Does a stack of three dielectric layers reflect at every angle up to 90°?

An infinite stack of period 1 has thicknesses d = 0.2, 0.7 and 0.1 and permittivities ε = 2.5, 10 and 16. Let ν be the period over the vacuum wavelength, and λ = (2πν)². Light that has angle θ in vacuum obeys −(p u′)′ = λ w u, with p = 1 and w = ε − sin²θ for TE waves, or p = 1/ε and w = 1 − sin²θ/ε for TM waves. The first gap runs from ν₁ to ν₂. Is any frequency in it for both polarizations and all θ ≤ 90°?

Bounds are rounded outwards (lower ones down, upper ones up). Percentages come from the printed numbers.

As θ grows w falls, so by min–max every edge rises, and only ν₂ at 0° and ν₁ at 90° matter. At 0° the two polarizations have the same bands, so start there with TE. The edges are the two lowest antiperiodic eigenvalues λⱼ = 1/xⱼ, and by Hadamard's theorem the period's transfer matrix has (2 + tr T)/4 = Π(1 − λxⱼ). A layer with r = d/p, m = wd and φ² = λrm multiplies (u, pu′) by [[cos φ, r sin φ/φ], [−λm sin φ/φ, cos φ]]. The running product T is a power series with exact rational coefficients, shown here cut short and rounded:

through layer | r | m | T₁₁ | T₁₂ | T₂₁ | T₂₂
1 | 0.2 | 0.5 | 1 − 0.05λ + 0.00041667λ² | 0.2 − 0.0033333λ | −0.5λ + 0.0083333λ² | 1 − 0.05λ + 0.00041667λ²
2 | 0.7 | 7 | 1 − 2.85λ + 1.415λ² | 0.9 − 1.1λ | −7.5λ + 7.3λ² | 1 − 3.9λ + 2.29λ²
3 | 0.1 | 1.6 | 1 − 3.68λ + 2.3941λ² | 1 − 1.5647λ | −9.1λ + 12.503λ² | 1 − 5.42λ + 4.4015λ²

The full, unrounded product has
(2 + tr T)/4 ≈ 1 − 2.275 λ + 1.698883 λ² − 0.4994996 λ³ + 0.07783730 λ⁴ − 0.007497505 λ⁵ + …

The xⱼ are the Green's operator's eigenvalues, all positive, and Newton's identities give its traces sₙ = Σ xⱼⁿ:
s₁ = Σr Σm/4 = 1×9.1/4 = 2.275
s₂ ≈ 2.275 s₁ − 1.698883 × 2 ≈ 1.777859
s₃ ≈ 2.275 s₂ − 1.698883 s₁ + 0.4994996 × 3 ≈ 1.678169
s₄ ≈ 2.275 s₃ − 1.698883 s₂ + 0.4994996 s₁ − 0.07783730 × 4 ≈ 1.622472
s₅ ≈ 2.275 s₄ − 1.698883 s₃ + 0.4994996 s₂ − 0.07783730 s₁ + 0.007497505 × 5 ≈ 1.588559

Since x₁ ≤ s₁, ν₁ ≥ 0.105 (Lyapunov, Krein). The ratio sₙ/sₙ₋₁ bounds x₁ from below, being a weighted mean of the xⱼ. Likewise the roots of (s₃ − xs₂)(s₅ − xs₄) = (s₄ − xs₃)² are Ritz values, and bound x₁ and x₂ from below. From these s₂ to s₅, x² − 1.48592x + 0.490003 ≈ 0, so x₁ ≥ 0.99193 and x₂ ≥ 0.493. Each leaves less of s₅ for the other: x₁⁵ + x₂⁵ ≤ s₅, with x₂ ≤ x₁, gives x₁ ≤ 1.09294 and x₂ ≤ 0.912. The exact traces confirm all four. Without rounding, in terms of ν = 1/(2π√x), and ending at other traces, against a true gap of about 0.01989 (uncertified, from the roots of 2 + tr T):

last trace | ν₁ | ν₂ | share of the gap proved
1 | ≥ 0.105 | ≥ 0.149 | none
2 | [0.137, 0.181] | ≥ 0.163 | none
3 | [0.145, 0.164] | ≥ 0.163 | none
4 | [0.149, 0.162] | [0.165, 0.487] | 15.1%
5 | [0.1522, 0.1599] | [0.166, 0.227] | 30.7%
6 | [0.1550, 0.1572] | [0.171, 0.182] | 69.4%
7 | [0.15589, 0.15616] | [0.1750, 0.1767] | 94.7%
8 | [0.155998, 0.156027] | [0.17578, 0.17600] | 99.3%
9 | [0.1560095, 0.1560126] | [0.175885, 0.175915] | 99.9%

For TM at 90°:

through layer | r | m | T₁₁ | T₁₂ | T₂₁ | T₂₂
1 | 0.5 | 0.12 | 1 − 0.03λ + 0.00015λ² | 0.5 − 0.005λ | −0.12λ + 0.0012λ² | 1 − 0.03λ + 0.00015λ²
2 | 7 | 0.63 | 1 − 3.075λ + 1.5024λ² | 7.5 − 6.4625λ | −0.75λ + 0.74775λ² | 1 − 2.55λ + 1.1113λ²
3 | 1.6 | 0.09375 | 1 − 4.35λ + 2.9604λ² | 9.1 − 11.145λ | −0.84375λ + 1.0946λ² | 1 − 3.3281λ + 1.9269λ²

The full, unrounded product has
(2 + tr T)/4 ≈ 1 − 1.91953125 λ + 1.2218344 λ² − 0.30886793 λ³ + 0.041600959 λ⁴ − 0.0034737459 λ⁵ + …

s₁ = Σr Σm/4 = 9.1×0.84375/4 = 1.91953125
s₂ ≈ 1.91953125 s₁ − 1.2218344 × 2 ≈ 1.2409314
s₃ ≈ 1.91953125 s₂ − 1.2218344 s₁ + 0.30886793 × 3 ≈ 0.96326108
s₄ ≈ 1.91953125 s₃ − 1.2218344 s₂ + 0.30886793 s₁ − 0.041600959 × 4 ≈ 0.75927488
s₅ ≈ 1.91953125 s₄ − 1.2218344 s₃ + 0.30886793 s₂ − 0.041600959 s₁ + 0.0034737459 × 5 ≈ 0.60130464

From these s₂ to s₅, x² − 1.032208x + 0.1893826 ≈ 0, so x₁ ≥ 0.79355 and x₂ ≥ 0.238. Then x₁ ≤ 0.90305 and x₂ ≤ 0.779. The exact traces confirm all four. Without rounding, in terms of ν = 1/(2π√x), and ending at other traces, against a true gap of about 0.01106:

last trace | ν₁ | ν₂ | share of the gap proved
1 | ≥ 0.114 | ≥ 0.162 | none
2 | [0.150, 0.198] | ≥ 0.179 | none
3 | [0.160, 0.181] | ≥ 0.179 | none
4 | [0.164, 0.180] | [0.180, 0.657] | none
5 | [0.167, 0.179] | [0.180, 0.326] | 9.04%
6 | [0.1705, 0.1777] | [0.181, 0.208] | 29.8%
7 | [0.1740, 0.1757] | [0.1842, 0.1882] | 76.9%
8 | [0.17477, 0.17497] | [0.18566, 0.18618] | 96.7%
9 | [0.174857, 0.174878] | [0.185892, 0.185958] | 99.6%

So ν₁ at 90° lies in [0.174857, 0.174878] for TM, and nine traces likewise put it in [0.16419, 0.16420] for TE, against [0.175885, 0.175915] for ν₂ at 0°. Hence 0.174878 < ν < 0.175885 is in the gap throughout, which is 5.1% of the gap proved at 0°.